Josephson-coupled rotors on a tree of seven sites

Each site has an angle θᵢ of period 2π, with Lᵢ = −i∂/∂θᵢ and θᵢⱼ = θᵢ − θⱼ. Enclose the lowest eigenvalue E₀ of
  (a) H = L₁² + L₂² + 2L₃² + L₄² + 2L₅² + L₆² + L₇² − 40 cos θ₁₂ − 8 cos θ₂₃ − 60 cos θ₃₄ − 60 cos θ₄₅ − 40 cos θ₄₆ − 40 cos θ₆₇
  (b) H = 3L₁² + L₂² + 3L₃² + 2L₄² + L₅² + 2L₆² + L₇² − 20 cos θ₁₂ − 20 cos θ₂₃ − 20 cos θ₃₄ − 16 cos θ₄₅ − 16 cos θ₄₆ − 20 cos θ₆₇
  (c) H = 3L₁² + L₂² + 3L₃² + 3L₄² + L₅² + 3L₆² + L₇² − 60 cos θ₁₂ − 60 cos θ₂₃ − 16 cos θ₃₄ − 60 cos θ₄₅ − 16 cos θ₄₆ − 60 cos θ₆₇
  (d) H = 3L₁² + 2L₂² + 3L₃² + L₄² + 2L₅² + 3L₆² + 2L₇² − 16 cos θ₁₂ − 40 cos θ₂₃ − 16 cos θ₃₄ − 16 cos θ₄₅ − 16 cos θ₄₆ − 20 cos θ₆₇

Bounds are rounded outwards (lower ones down, upper ones up). Percentages come from the rounded numbers as printed.

(a) For positive ψ, the least value of Hψ/ψ is a lower bound (Barta). Take ln ψ = 3 cos θ₁₂ + (1/2) cos θ₂₃ + (5/2) cos θ₃₄ + (5/2) cos θ₄₅ + (3/2) cos θ₄₆ + (5/2) cos θ₆₇. With aᵢⱼ for its coefficients and sᵢ = Σⱼ aᵢⱼ, Lᵢ²ψ/ψ = Σⱼ aᵢⱼ cos θᵢⱼ − (Σⱼ aᵢⱼ sin θᵢⱼ)², and by Cauchy–Schwarz the square is at most sᵢΣⱼ aᵢⱼ sin²θᵢⱼ. The sites have s = 3, 7/2, 3, 13/2, 5/2, 4, 5/2. For H = Σ CᵢLᵢ² − Σ Jᵢⱼ cos θᵢⱼ, a bond with cosine c then contributes at least −aᵢⱼ(Cᵢsᵢ + Cⱼsⱼ)(1 − c²) − [Jᵢⱼ − aᵢⱼ(Cᵢ + Cⱼ)]c:
  1–2: −(39/2)(1 − c²) − 34c ≥ −2677/78, at c = 34/39
  2–3: −(19/4)(1 − c²) − (13/2)c ≥ −265/38, at c = 13/19
  3–4: −(125/4)(1 − c²) − (105/2)c ≥ −533/10, at c = 21/25
  4–5: −(115/4)(1 − c²) − (105/2)c ≥ −2425/46, at c = 21/23
  4–6: −(63/4)(1 − c²) − 37c ≥ −37, at c = 1
  6–7: −(65/4)(1 − c²) − 35c ≥ −35, at c = 1
Adding the minima, E₀ ≥ −219.3116.

For an upper bound, take cos¹²(θ₁₂/2) cos⁴(θ₂₃/2) cos¹²(θ₃₄/2) cos¹²(θ₄₅/2) cos¹²(θ₄₆/2) cos¹²(θ₆₇/2). These bonds form a tree, so their angles are independent. A power n has ⟨cos θ⟩ = n/(n + 1), and adds n²/(8n − 4) to ⟨L²⟩ at each end. So ⟨H⟩ = 2·(36/23) + 3·(4/7) + 3·(36/23) + 3·(36/23) + 2·(36/23) + 2·(36/23) − 40·(12/13) − 8·(4/5) − 60·(12/13) − 60·(12/13) − 40·(12/13) − 40·(12/13) ≤ −207.4415.

Hence −219.3116 ≤ E₀ ≤ −207.4415, a gap of 29% of the trial energy's height above the classical minimum (248 − 207.4415 = 40.5585).

(b) Take ln ψ = (3/2) cos θ₁₂ + cos θ₂₃ + cos θ₃₄ + cos θ₄₅ + (1/2) cos θ₄₆ + (3/2) cos θ₆₇. The sites have s = 3/2, 5/2, 2, 5/2, 1, 2, 3/2. The bonds give
  1–2: −(21/2)(1 − c²) − 14c ≥ −91/6, at c = 2/3
  2–3: −(17/2)(1 − c²) − 16c ≥ −545/34, at c = 16/17
  3–4: −11(1 − c²) − 15c ≥ −709/44, at c = 15/22
  4–5: −6(1 − c²) − 13c ≥ −13, at c = 1
  4–6: −(9/2)(1 − c²) − 14c ≥ −14, at c = 1
  6–7: −(33/4)(1 − c²) − (31/2)c ≥ −1025/66, at c = 31/33
Adding the minima, E₀ ≥ −89.8401.

For an upper bound, take cos⁶(θ₁₂/2) cos⁶(θ₂₃/2) cos⁴(θ₃₄/2) cos⁶(θ₄₅/2) cos⁴(θ₄₆/2) cos⁶(θ₆₇/2). So ⟨H⟩ = 4·(9/11) + 4·(9/11) + 5·(4/7) + 3·(9/11) + 4·(4/7) + 3·(9/11) − 20·(6/7) − 20·(6/7) − 20·(4/5) − 16·(6/7) − 16·(4/5) − 20·(6/7) = −4254/55 ≤ −77.3454.

Hence −89.8401 ≤ E₀ ≤ −77.3454, a gap of 36% of the trial energy's height above the classical minimum (112 − 77.3454 = 34.6546).

(c) Take ln ψ = (5/2) cos θ₁₂ + 2 cos θ₂₃ + (1/2) cos θ₃₄ + 2 cos θ₄₅ + (1/2) cos θ₄₆ + (5/2) cos θ₆₇. The sites have s = 5/2, 9/2, 5/2, 3, 2, 3, 5/2. The bonds give
  1–2: −30(1 − c²) − 50c ≥ −305/6, at c = 5/6
  2–3: −24(1 − c²) − 52c ≥ −52, at c = 1
  3–4: −(33/4)(1 − c²) − 13c ≥ −1765/132, at c = 26/33
  4–5: −22(1 − c²) − 52c ≥ −52, at c = 1
  4–6: −9(1 − c²) − 13c ≥ −493/36, at c = 13/18
  6–7: −(115/4)(1 − c²) − 50c ≥ −4645/92, at c = 20/23
Adding the minima, E₀ ≥ −232.3882.

For an upper bound, take cos¹⁰(θ₁₂/2) cos¹⁰(θ₂₃/2) cos⁴(θ₃₄/2) cos¹⁰(θ₄₅/2) cos⁴(θ₄₆/2) cos¹⁰(θ₆₇/2). So ⟨H⟩ = 4·(25/19) + 4·(25/19) + 6·(4/7) + 4·(25/19) + 6·(4/7) + 4·(25/19) − 60·(10/11) − 60·(10/11) − 16·(4/5) − 60·(10/11) − 16·(4/5) − 60·(10/11) ≤ −215.8720.

Hence −232.3882 ≤ E₀ ≤ −215.8720, a gap of 29% of the trial energy's height above the classical minimum (272 − 215.872 = 56.128).

(d) Take ln ψ = cos θ₁₂ + (3/2) cos θ₂₃ + (1/2) cos θ₃₄ + (3/2) cos θ₄₅ + cos θ₄₆ + cos θ₆₇. The sites have s = 1, 5/2, 2, 3, 3/2, 2, 1. The bonds give
  1–2: −8(1 − c²) − 11c ≥ −377/32, at c = 11/16
  2–3: −(33/2)(1 − c²) − (65/2)c ≥ −8581/264, at c = 65/66
  3–4: −(9/2)(1 − c²) − 14c ≥ −14, at c = 1
  4–5: −9(1 − c²) − (23/2)c ≥ −1825/144, at c = 23/36
  4–6: −9(1 − c²) − 12c ≥ −13, at c = 2/3
  6–7: −8(1 − c²) − 15c ≥ −481/32, at c = 15/16
Adding the minima, E₀ ≥ −9800/99 ≥ −98.9899.

For an upper bound, take cos⁴(θ₁₂/2) cos⁸(θ₂₃/2) cos⁴(θ₃₄/2) cos⁶(θ₄₅/2) cos⁴(θ₄₆/2) cos⁴(θ₆₇/2). So ⟨H⟩ = 5·(4/7) + 5·(16/15) + 4·(4/7) + 3·(9/11) + 4·(4/7) + 5·(4/7) − 16·(4/5) − 40·(8/9) − 16·(4/5) − 16·(6/7) − 16·(4/5) − 20·(4/5) ≤ −85.5962.

Hence −98.9899 ≤ E₀ ≤ −85.5962, a gap of 35% of the trial energy's height above the classical minimum (124 − 85.5962 = 38.4038).